A lower bound on the ¹D energy of Hf⁶⁴⁺ from three moments of the distance between electrons

In Hf⁶⁴⁺, N = 8 electrons move around a fixed nucleus of charge Z = 72. In atomic units their nonrelativistic Hamiltonian is H = Σ h_i + Σ 1/r_ij, with h = −½∇² − Z/r and the second sum over the 28 pairs. We bound E, the lowest energy with total spin S = 0, orbital angular momentum L = 2 and even parity, in the continuum and not just in a basis set. H conserves those and the z components of S and L, so we fix them all. States and levels of H always mean those of this sector. Working is shown rounded, but the final bounds have been verified in interval arithmetic from the exact integrals. Bounds on E are rounded outwards, and the windows between them come from the printed numbers. Some other working uses unrounded values, so its last digits may not match, and a number printed as zero may only be small.

Shells and pairs
The levels of h are −Z²/2n², which is −2592 for the K shell (1s) and −648 for the L shell (2s and 2p). Call everything orthogonal to them external, or X. There h ≥ −Z²/18 = −288.0. The lowest occupation of the shells is K²L⁶, with a one-electron energy of −(7/4)Z² = −9072. Its only ¹D term comes from the configuration 1s² 2s² 2p⁴.

The mean of any function of r₁₂ in a pair state is a combination of the direct and exchange radial integrals F^k and G^k of its k-th Legendre component. For Z = 1 these are:
integral | r₁₂ | 1/r₁₂ | 1/r₁₂²
F⁰(1s,1s) | 35/16 | 5/8 | 2/3
F⁰(1s,2s) | 1007/162 | 17/81 | 0.09007
G⁰(1s,2s) | −896/19683 | 16/729 | 512/10935
F⁰(1s,2p) | 2549/486 | 59/243 | 0.08833
G¹(1s,2p) | −896/2187 | 112/2187 | 256/3645
F⁰(2s,2s) | 2167/256 | 77/512 | 4/105
F⁰(2s,2p) | 2001/256 | 83/512 | 17/420
G¹(2s,2p) | −837/256 | 45/512 | 3/56
F⁰(2p,2p) | 1815/256 | 93/512 | 11/210
F²(2p,2p) | −165/256 | 45/512 | 2/21

They scale as 1/Z, Z and Z². Here are the pair states at Z = 72, with the mean number of pairs that the ¹D term has in each.
pair | number | integrals | ⟨r₁₂⟩ | ⟨1/r₁₂⟩ | ⟨1/r₁₂²⟩
1s² ¹S | 1 | F⁰ | 0.03038 | 45.00 | 3456
1s2s ¹S | 1 | F⁰ + G⁰ | 0.08570 | 16.69 | 709.6
1s2s ³S | 3 | F⁰ − G⁰ | 0.08697 | 13.53 | 224.2
1s2p ¹P° | 2 | F⁰ + (1/3)G¹ | 0.07095 | 18.71 | 579.3
1s2p ³P° | 6 | F⁰ − (1/3)G¹ | 0.07474 | 16.25 | 336.5
2s² ¹S | 1 | F⁰ | 0.1176 | 10.83 | 197.5
2s2p ¹P° | 2 | F⁰ + (1/3)G¹ | 0.09342 | 13.78 | 302.4
2s2p ³P° | 6 | F⁰ − (1/3)G¹ | 0.1237 | 9.562 | 117.3
2p² ¹S | 1/3 | F⁰ + (2/5)F² | 0.09489 | 15.61 | 469.0
2p² ³P | 3 | F⁰ − (1/5)F² | 0.1003 | 11.81 | 172.8
2p² ¹D | 8/3 | F⁰ + (1/25)F² | 0.09811 | 13.33 | 291.3
The pairs 2s² ¹S and 2p² ¹S have the same symmetry. The element between them, −G¹(2s,2p)/√3, is 0.02622 for r₁₂ and −3.654 for 1/r₁₂.

The upper bound
Summed over the pairs, the repulsion is 45.00 + 16.69 + 3·13.53 + 2·18.71 + 6·16.25 + 10.83 + 2·13.78 + 6·9.562 + (1/3)·15.61 + 3·11.81 + (8/3)·13.33 = 409.2, so the hydrogenic state has the energy −8662.8. With Z − q in place of Z in its orbitals, it has −(7/4)(Z² − q²) + 5.683(Z − q). That is least at q = 1.62, and gives E ≤ −8667.4. Hydrogenic orbitals with the separate charges 71.6 for 1s, 70 for 2s and 68.7 for 2p, made orthogonal in order of n, give E ≤ −8669.9.

A first lower bound
Bazley's inequality says that 1/r₁₂ ≥ Π(Π r₁₂ Π)⁻¹Π for any projector Π on pair states. For each pair we may choose Π according to where the other electrons are, since that commutes with everything that acts on the pair. Take Π to project on the KK, KL or LL pair states, whichever makes the number of K electrons 2. The resulting Hamiltonian conserves the occupation of the shells. With two K electrons, each pair within the K and L shells keeps a repulsion of 1/⟨r₁₂⟩. The exception is 2s² ¹S with 2p² ¹S, whose 2 × 2 matrix has to be inverted. That gives them 9.064 and 11.23, with −2.504 between them. All other pairs keep nothing.

In K²L⁶ the repulsion kept is 32.91 + 11.67 + 3·11.50 + 2·14.09 + 6·13.38 + 9.064 + 2·10.70 + 6·8.084 + (1/3)·11.23 + 3·9.974 + (8/3)·10.19 = 327.4, which gives an energy of −8744.6. In K²L⁵X, the K and L electrons must have spin 1/2. Of such terms, 1s² 2s² 2p³ ²D° keeps the least repulsion, 32.91 + 11.67 + 3·11.50 + (3/2)·14.09 + (9/2)·13.38 + 9.064 + (3/2)·10.70 + (9/2)·8.084 + (3/2)·9.974 + (3/2)·10.19 = 252.2. In the same way, each other occupation that occurs in the sector has a floor under its energy.
occupation | one-electron energy ≥ | lowest term | repulsion kept | floor
K²L⁵X | −8712.0 | 1s² 2s² 2p³ ²D° | 252.2 | −8459.8
K²L⁴X² | −8352.0 | 1s² 2s² 2p² with 1s² 2p⁴ ³P | 187.2 | −8164.8
KL⁶X | −6768.0 | – | 0 | −6768.0
KL⁵X² | −6408.0 | – | 0 | −6408.0
L⁷X | −4824.0 | – | 0 | −4824.0
L⁶X² | −4464.0 | – | 0 | −4464.0
Of the remaining occupations that symmetry doesn't rule out, K²L³X³ has the lowest floor, −7859.6.
Every floor is higher, so E ≥ −8744.7.

Spending the spare energy
The other occupations have energy to spare, and we can trade it for more repulsion in the lowest one. Write V = 1/r₁₂, W = Π(Π r₁₂ Π)⁻¹Π and Q = 1 − Π. Bazley's inequality loses Δ = ΠVΠ − W. For any operator Y, expanding (1 − r₁₂Y)†V(1 − r₁₂Y) ≥ 0 gives V ≥ Y + Y† − Y†r₁₂Y. With Y = (1 − τ)W + τVΠ, that is V ≥ ΠVΠ − (1 − τ)²Δ + τ(QVΠ + ΠVQ). The last term takes the pair out of Π, and we remove it by completing a square with any κ > 0:
V ≥ ΠVΠ − (1 − τ)²Δ − τ²σ²/κ − κQ, where σ² = ΠV²Π − (ΠVΠ)².
The best τ is Δκ/(Δκ + σ²), which recovers τΔ. In return, a pair that is outside Π now attracts with strength κ. We use this only where the other electrons' shells are those of K²L⁶ less a pair in Π, with its own κ and τ for KK, KL and LL pairs, and keep Bazley's inequality elsewhere.

For example, 1s2p ³P° has Δ = 16.25 − 1/0.07474 = 2.87 and σ² = 336.5 − 16.25² = 72.4. For small κ a class of pairs recovers about κΔ²/σ². Summed over the pairs:
pairs | Δ | σ² | Δ²/σ²
KK | 12.1 | 1431 | 0.10
KL | 37.6 | 1447 | 0.98
LL | 32.1 | 920 | 1.1

Each other occupation pays for every pair whose removal leaves the same shells as removing a pair from K²L⁶. Its spare energy, the height of its floor above −8744.6, has to cover both that payment and the gain in the bound.
occupation | spare energy | payment
K²L⁵X | 284.8 | 2κ_KL + 5κ_LL
K²L⁴X² | 579.8 | κ_LL
KL⁶X | 1977 | κ_KK + 6κ_KL
KL⁵X² | 2337 | κ_KL
L⁷X | 3921 | 7κ_KK
L⁶X² | 4281 | κ_KK

The occupation with the least to spare for each payment is K²L⁵X. A unit of its spare energy buys at first 0.98/2 = 0.49 from KL pairs or 1.1/5 = 0.22 from LL pairs. It pays nothing for KK pairs, so only the other occupations limit κ_KK. We optimize the prices in several forms, to two digits, and note which occupation has the least left over.
form | κ_KK | κ_KL | κ_LL | least left over | gain
all equal | 35 | 35 | 35 | K²L⁵X | 38.3
only KK pairs | 550 | 0 | 0 | L⁷X | 9.9
only KK and KL pairs | 550 | 120 | 0 | K²L⁵X | 38.4
only KK and LL pairs | 550 | 0 | 50 | K²L⁵X | 30.4
all free | 550 | 63 | 22 | K²L⁵X | 47.2

The proof
KK pairs: σ²/κ is 1431/550 = 2.60, so take τ = 0.82 ≈ 12.1/(12.1 + 2.60). The loss is 0.18²·12.1 + 0.82²·2.60 = 2.14.
KL pairs: σ²/κ is 1447/63 = 23.0, so take τ = 0.62 ≈ 37.6/(37.6 + 23.0). The loss is 0.38²·37.6 + 0.62²·23.0 = 14.3.
LL pairs: σ²/κ is 920/22 = 41.8, so take τ = 0.43 ≈ 32.1/(32.1 + 41.8). The loss is 0.57²·32.1 + 0.43²·41.8 = 18.2.
So K²L⁶ keeps a repulsion of 409.2 − 34.6 = 374.6, for an energy of −8697.4. After paying, the lowest other floors are −8459.8 − 2·63 − 5·22 = −8695.8 for K²L⁵X, −4824.0 − 7·550 = −8674.0 for L⁷X and −8164.8 − 22 = −8186.8 for K²L⁴X².

Result
−8697.4 ≤ E ≤ −8669.9. The window of 27.5 is 6.7% of the hydrogenic state's repulsion, where Bazley's inequality alone left 74.8.